Bose–Hubbard model on the rhombic chain at filling 3/4

Each site of the infinite rhombic chain (each hub A is linked to the next through two B sites in parallel) holds any number of bosons, n = b†b. An A site (1/3 of all) has 4 neighbours, and a B site has 2 neighbours.
H = −Σ_⟨ij⟩ K_ij + Σ u_i, with K_ij = b_i†b_j + h.c. and u = n(n − 1), to which B sites add −(2/3)n.
Bound e, the lowest energy per site at mean density ⟨n⟩ = 3/4.

Bounds and percentage ranges are rounded outwards (lower ends down, upper ends up), and the tail's coefficients down. Gaps and other percentages come from the printed numbers.

Anderson's bound writes H as a sum of overlapping cluster Hamiltonians h, each at least its lowest level. A chemical potential handles the density: replacing u by v = u + 2.3n shifts e by 1.725. Each h conserves N = Σ n, so small N can be diagonalized (levels at or near the minimum are rounded down, to certified floors). For the tail of large N, h is bounded by a sum of one-site floors, since ±K_ij ≤ n_i + n_j.
A bond, from A to B, has h = −K₁₂ + ¼v₁ + ½v₂. On |0, 2⟩, |1, 1⟩, |2, 0⟩ it is [79/30, −√2, 0; −√2, 167/120, −√2; 0, −√2, 1.65]. For N = 0…3 the lowest levels are 0, −0.3115, −0.309, 0.016. For whole n the floor is 0.25n² − 0.675n ≥ 0.6n − 1.575 on A and 0.5n² − (41/60)n ≥ 0.6n − 47/60 on B, so h ≥ 0.6N − 283/120, which is at least 0.0416 from N = 4 on. So e ≥ −1.725 + 4/3 × (−0.3115) ≥ −2.141.

For the star of bonds around an A site, let h be u + 2.09n at the centre, plus the mean of 2u + 4.18n − 4K over its 4 neighbours. For N = 0…8 the lowest levels are 0, −0.715, −1.164, −1.384, −1.3871, −1.174, −0.743, −0.094, 0.776. For whole n the floor is n² − 2.91n ≥ 0.9n − 3.62 on the centre and 0.5n² − (473/600)n ≥ 0.9n − 413/300 on each of 4 tips, so h ≥ 0.9N − 9.1267, which is at least −1.0267 from N = 9 on. The stars add up to H with u replaced by u + 2.09n, so e ≥ −1.5675 + 1/3 × (−1.3871) ≥ −2.030.

Trial states bound e from above. The best Gutzwiller product of one-site states that was found has probabilities P(0), P(1), … ≈ 0.344, 0.451, 0.174, 0.029, 0.002, <0.001, … with |⟨b⟩| = 0.93 on A, and 0.445, 0.443, 0.103, 0.009, <0.001, … with |⟨b⟩| = 0.80 on B. From its unrounded amplitudes, on-site energy 0.06 and hopping −1.9909 give e ≤ −1.930. Products of clusters of 2 and 1 sites, holding 1/4 of the bonds, give −1.936. Matrix-product states of bond dimension 2, 4, 8 and 12 give −1.967, −1.976, −1.978 and −1.978.

In the table, a cluster's bonds first have equal weights within a class, each with its share of its ends. Then each u, n and bond gets its own weight. The chemical potential is optimized for every entry. Sectors up to the listed N (lower for a row's smaller clusters) are certified one by one, on symmetric states, which hold the lowest level by Perron–Frobenius. A double star is a bond and every bond that touches it. 'With all neighbours' adds every adjacent site, and all bonds among them. A ball of radius 2 has the sites within two steps of one, and their bonds. Gaps from the reweighted bounds to −1.978 are relative to T = 2.00, the size of the hopping energy in the matrix-product state.
clusters | sites | N ≤ | states in the largest sector | e ≥ (equal) | e ≥ (reweighted) | gap | seconds
bonds | 2 | 24 | 25 | −2.139 | −2.139 | 8.1% | 0.1
4-rings | 4 | 8 | 55 | −2.050 | −2.050 | 3.6% | 0.06
stars | 5, 3 | 10 | 94 | −2.043 | −2.030 | 2.6% | 0.3
double stars | 6 | 15 | 3771 | −2.020 | −2.015 | 1.9% | 1
bonds with all neighbours | 6 | 12 | 2100 | −2.017 | −2.014 | 1.8% | 0.6
4-rings with all neighbours | 8 | 15 | 17656 | −2.006 | −2.002 | 1.2% | 4
balls of radius 2 | 7, 8 | 15 | 17656 | −2.009 | −2.002 | 1.2% | 6

Once averaged over the lattice's symmetries, a state has the same ⟨n⟩, ⟨u⟩ and ⟨K⟩ throughout each class, and reweighting exploits that. The optimum of the equally weighted 4-rings with all neighbours has these uncertified averages:
part | averages | its best share of the class's u or K
α: 2 A sites of degree 4 | ⟨n⟩ = 0.90, ⟨u⟩ = 0.48 | 1.00
β: 2 B sites of degree 2 | ⟨n⟩ = 0.66, ⟨u⟩ = −0.23 | 0.71
γ: 4 B sites of degree 1 | ⟨n⟩ = 0.69, ⟨u⟩ = −0.25 | 0.29
4 bonds α–β | ⟨K⟩ = 1.49 | 0.67
4 bonds α–γ | ⟨K⟩ = 1.53 | 0.33
After reweighting, ⟨u⟩ = 0.49 on A sites, ⟨u⟩ = −0.23 on B sites and ⟨K⟩ = 1.51 on bonds. Leaving the weights of n, of u or of the bonds unoptimized gives −2.005, −2.005 or −2.005. With all weights free, also making equivalent sites agree on every P(n) up to n = 4 adds nothing visible. At the reweighted optimum (−2.002) the 8-site cluster has N = 5 and 6 with weights 0.15 and 0.85. Thus −2.002 ≤ e ≤ −1.978, and the Gutzwiller bound is too high by 2.4% to 3.6% of T.

With the hopping scaled by s, using reweighted bonds with all neighbours:
s | e ≥ | Gutzwiller e ≤ | its largest |⟨b⟩|
1/4 | −0.634 | −0.585 | 0.69
1/2 | −1.043 | −0.976 | 0.84
3/4 | −1.517 | −1.440 | 0.90
5/4 | −2.522 | −2.433 | 0.95
3/2 | −3.036 | −2.943 | 0.97
2 | −4.075 | −3.976 | 0.99
As e is concave in s, the true hopping energy at s = 1 is at least (−4.075 + 1.978)/1 = −2.097 and at most (−1.978 + 1.043)/0.5 = −1.87.